Bounds on the lowest ²Σ⁺ and ⁴Σ⁺ levels of BeLiH⁵⁺ (line with spacings R and 3R/2, R = 1 bohr)

Three electrons move in the continuum around fixed nuclei: H, Be and Li lie on a line in that order, with spacings R and 3R/2, where R = 1. In atomic units Ĥ = h₁ + h₂ + h₃ + 1/r₁₂ + 1/r₁₃ + 1/r₂₃, with h = −∇²/2 − 1/r_H − 4/r_Be − 3/r_Li. Energies omit the nuclear repulsion, 4/1 + 12/1.5 + 3/2.5 = 13.2. The point group is C∞v, of whose rotations about the z axis only multiples of 45° are used to sort the states. In each of the sectors ²Σ⁺ (totally symmetric) and ⁴Σ⁺, the levels are E₀ ≤ E₁ ≤ …, with each multiplet counted once. Enclose E₀.

Bounds are rounded outwards (lower ones and ρ down, upper ones up). Percentage gaps come from the printed numbers.

The simplest bound unites the centres. With the hydrogen-like g_A = −∇²/2 − 8/r_A, h = (1/8)g_H + (1/2)g_Be + (3/8)g_Li, so dropping the repulsion and filling each g's shells gives at least −72 for doublets (1s² 2s) and −48 for quartets (1s 2s 2p). The states of h below −1.61 are counted by the eigenvalues above 1 of its Birman–Schwinger kernel. Expanding that in 1950 Sturmians, with a bound on the rest, shows that eigenvalue number 28 is at most 0.977, so there are only 27: 9×σ + 5×π + 3×δ + φ. Gaussian orbitals |i⟩ approximate those, and 5×σ + 2×π more allow for correlation. Bounds on their residuals prove h ≥ Σ eᵢ|i⟩⟨i| − 1.61(1 − P), where P projects on all 36. These are the main ones used below, with their radius about the centre of charge, their mean inverse distance from each kind of centre (which shows where they sit) and their e:

orbital | √⟨r²⟩ | ⟨1/r_H⟩ | ⟨1/r_Be⟩ | ⟨1/r_Li⟩ | e
1σ | 0.611 | 1.00 | 3.99 | 0.68 | −11.011
2σ | 1.13 | 0.43 | 0.76 | 2.94 | −7.619
3σ | 1.35 | 1.52 | 1.19 | 0.69 | −4.812
1π | 1.18 | 0.70 | 1.11 | 0.69 | −4.583
4σ | 1.3 | 0.67 | 1.23 | 0.93 | −4.250
5σ | 2.0 | 0.47 | 0.57 | 0.85 | −3.185
1δ | 1.9 | 0.50 | 0.63 | 0.54 | −2.726
6σ | 2.1 | 0.77 | 0.64 | 0.71 | −2.560
1φ | 2.8 | 0.37 | 0.42 | 0.39 | −1.760

Without repulsion a configuration has its bare energy, the sum of its e. Bazley's projection restores part of the repulsion: by Cauchy–Schwarz, 1/r₁₂ is at least the operator that is (Q r₁₂ Q)⁻¹ on a set Q of orbital pairs and 0 elsewhere. One use of it is to split Ĥ into pairs, as half the sum of hᵢ + hⱼ + 2/rᵢⱼ. Each term is then above −17.248 (³Σ⁺) as a triplet and −18.015 (¹Σ⁺) as a singlet. That gives (3/4)(−17.248 − 18.015) ≥ −26.448 for doublets, which have on average 3/2 pairs of each kind, and (3/2)(−17.248) ≥ −25.872 for quartets, whose three pairs are all triplets. With the three projected repulsions kept together, a state with an electron outside P is only known to lie above the other two electrons' bound plus that electron's −1.61. That is a ceiling on the bounds, at −19.902 − 1.61 = −21.512 for doublets and −17.931 − 1.61 = −19.541 for quartets. With all pairs in Q, the sectors with the lowest bounds are:

sector | lowest configuration | bare | configurations | E₀ ≥
²Σ⁺ | (1σ)² 2σ | −11.011 − 11.011 − 7.619 = −29.641 | 1928 | −26.109
²Π | (1σ)² 1π | −11.011 − 11.011 − 4.583 = −26.605 | 2601 | −22.755
²Δ | (1σ)² 1δ | −11.011 − 11.011 − 2.726 = −24.748 | 1903 | −21.538
²Φ | (1σ)² 1φ | −11.011 − 11.011 − 1.760 = −23.782 | 1279 | ceiling
⁴Σ⁺ | 1σ 2σ 3σ | −11.011 − 7.619 − 4.812 = −23.442 | 784 | −21.285
⁴Π | 1σ 2σ 1π | −11.011 − 7.619 − 4.583 = −23.213 | 1217 | −20.956
⁴Δ | 1σ 2σ 1δ | −11.011 − 7.619 − 2.726 = −21.356 | 867 | −19.612
⁴Φ | 1σ 2σ 1φ | −11.011 − 7.619 − 1.760 = −20.390 | 583 | ceiling
⁴Σ⁻ | 1σ (1π)² | −11.011 − 4.583 − 4.583 = −20.177 | 574 | ceiling

The next bare energies in ²Σ⁺ are (1σ)² 3σ at −26.834, (1σ)² 4σ at −26.272 and 1σ (2σ)² at −26.249. The next bare energies in ⁴Σ⁺ are 1σ 2σ 4σ at −22.880, 1σ 2σ 5σ at −21.815 and 1σ 2σ 6σ at −21.190. With Q limited to pairs of the lowest orbitals (19 s in all), the ceiling and the first two levels' bounds are:

orbitals | ²Σ⁺ ceiling | E₀ ≥ | E₁ ≥ | ⁴Σ⁺ ceiling | E₀ ≥ | E₁ ≥
2 | −21.804 | −26.484 | −25.007 | −19.584 | −22.787 | −22.225
3 | −21.791 | −26.455 | −24.432 | −19.572 | −22.213 | −21.416
5 | −21.785 | −26.449 | −24.426 | −19.572 | −22.213 | −21.416
8 | −21.723 | −26.371 | −23.468 | −19.566 | −21.407 | −21.142
12 | −21.721 | −26.350 | −23.415 | −19.556 | −21.380 | −20.778
18 | −21.700 | −26.328 | −23.407 | −19.555 | −21.356 | −20.747
27 | −21.698 | −26.322 | −23.398 | −19.553 | −21.352 | −20.744
31 | −21.653 | −26.271 | −23.356 | −19.548 | −21.309 | −20.717
36 | −21.512 | −26.109 | −23.244 | −19.541 | −21.285 | −20.658

For a normalized ψ of K symmetrized correlated Gaussians, λ = ⟨Ĥ⟩ is an upper bound and r = (Ĥ − λ)ψ is the residual. If λ < ρ ≤ E₁, then (Ĥ − E₀)(Ĥ − ρ) ≥ 0, which gives Temple's E₀ ≥ λ − ‖r‖²/(ρ − λ). Even with half its kinetic energy, h is certified to stay above −22. So with T the electrons' kinetic energy and any s > 0, Ĥ + c ≥ (T + s)/2 for c = 66 + s/2. Dividing the product by Ĥ + c discounts the residual's short wavelengths, and gives the weighted bound E₀ ≥ λ − μ(ρ + c)/(ρ − λ) for a certified μ ≥ 2⟨r|(T + s)⁻¹|r⟩. Both norms are rounded up far enough to cover the rounding of λ.

²Σ⁺ has ρ = −23.244, s = 20 and c = 76:

K | λ | ‖r‖² | μ | Temple's bound | weighted bound | seconds
4 | −25.565 | 107 | 0.490 | −71.7 | −36.703 | 0.08
8 | −25.784 | 78.6 | 0.164 | −56.8 | −29.191 | 0.2
16 | −25.850 | 51.9 | 0.0585 | −45.8 | −27.035 | 0.5
32 | −25.876 | 29.3 | 0.0181 | −37.1 | −26.239 | 1.4
64 | −25.8839 | 14.4 | 0.00420 | −31.34 | −25.9679 | 4.8
128 | −25.8856 | 7.37 | 0.000880 | −28.68 | −25.9032 | 19
256 | −25.88598 | 3.92 | 0.000183 | −27.37 | −25.88964 | 74

In the last row ρ − λ = 2.64198, so the weighted bound subtracts 0.000183·52.756/2.64198 ≤ 0.00366.

⁴Σ⁺ has ρ = −20.658, s = 20 and c = 76:

K | λ | ‖r‖² | μ | Temple's bound | weighted bound | seconds
4 | −20.779 | 80.4 | 0.448 | −685.3 | −225.682 | 0.08
8 | −21.032 | 72.9 | 0.268 | −216.0 | −60.689 | 0.2
16 | −21.174 | 47.7 | 0.109 | −113.7 | −32.865 | 0.5
32 | −21.228 | 32.0 | 0.0400 | −77.4 | −25.112 | 1.2
64 | −21.246 | 16.2 | 0.0111 | −48.8 | −22.291 | 4.7
128 | −21.251 | 8.75 | 0.00246 | −36.1 | −21.481 | 17
256 | −21.2526 | 4.54 | 0.000502 | −28.89 | −21.2994 | 78

In the last row ρ − λ = 0.5946, so the weighted bound subtracts 0.000502·55.342/0.5946 ≤ 0.0468.

Here are the lower bounds together. In brackets is each one's gap to the best upper bound, relative to the ionization energy (the ion's ground energy, from a separate trial function, less this level's upper bound: −19.694 + 25.885 = 6.191 for ²Σ⁺) and the mean electron repulsion (2.062 for ⁴Σ⁺).

method | ²Σ⁺ | ⁴Σ⁺
united centres | −72 (745%) | −48 (1297%)
bare | −29.641 (61%) | −23.442 (106%)
pairs | −26.448 (9.1%) | −25.872 (224%)
Bazley, 36 orbitals | −26.109 (3.6%) | −21.285 (1.6%)
Temple | −27.37 (24%) | −28.89 (370%)
weighted | −25.88964 (0.059%) | −21.2994 (2.3%)
E₀ ∈ | [−25.88964, −25.88598] | [−21.285, −21.2526]

⁴Σ⁺ − ²Σ⁺ is in [4.60098, 4.63704], and the first row whose bound on ⁴Σ⁺ proves that order is "bare". Adding 13.2 for the centres puts ²Σ⁺ above −12.690, at least 5.407 above separated ground-state Be²⁺ + Li²⁺ + H⁺ (at most −(4 − 5/16)² − 9/2 ≤ −18.097, by a screened 1s² trial function). Adding 13.2 for the centres puts ⁴Σ⁺ above −8.085, at least 4.915 above separated ground-state Be³⁺ + Li²⁺ + H (−8 − 9/2 − 1/2 = −13). The lowest doublet is ²Σ⁺, as the same methods give ²Π ≥ −22.755, ²Δ ≥ −21.538 and at least −21.512 in every other sector. The lowest quartet is ⁴Σ⁺, as the same methods give ⁴Π ≥ −20.956, ⁴Δ ≥ −19.612 and at least −19.541 in every other sector. The last trial functions have these means, which are not bounds (Σ runs over the electrons or their pairs, and equivalent centres are averaged):

state | kinetic energy | r₁₂ | Σ1/rᵢⱼ | Σ1/r_H | Σ1/r_Be | Σ1/r_Li
²Σ⁺ | 18.324 | 1.26 | 3.560 | 2.429 | 8.071 | 4.352
⁴Σ⁺ | 15.186 | 1.76 | 2.062 | 3.008 | 5.763 | 4.147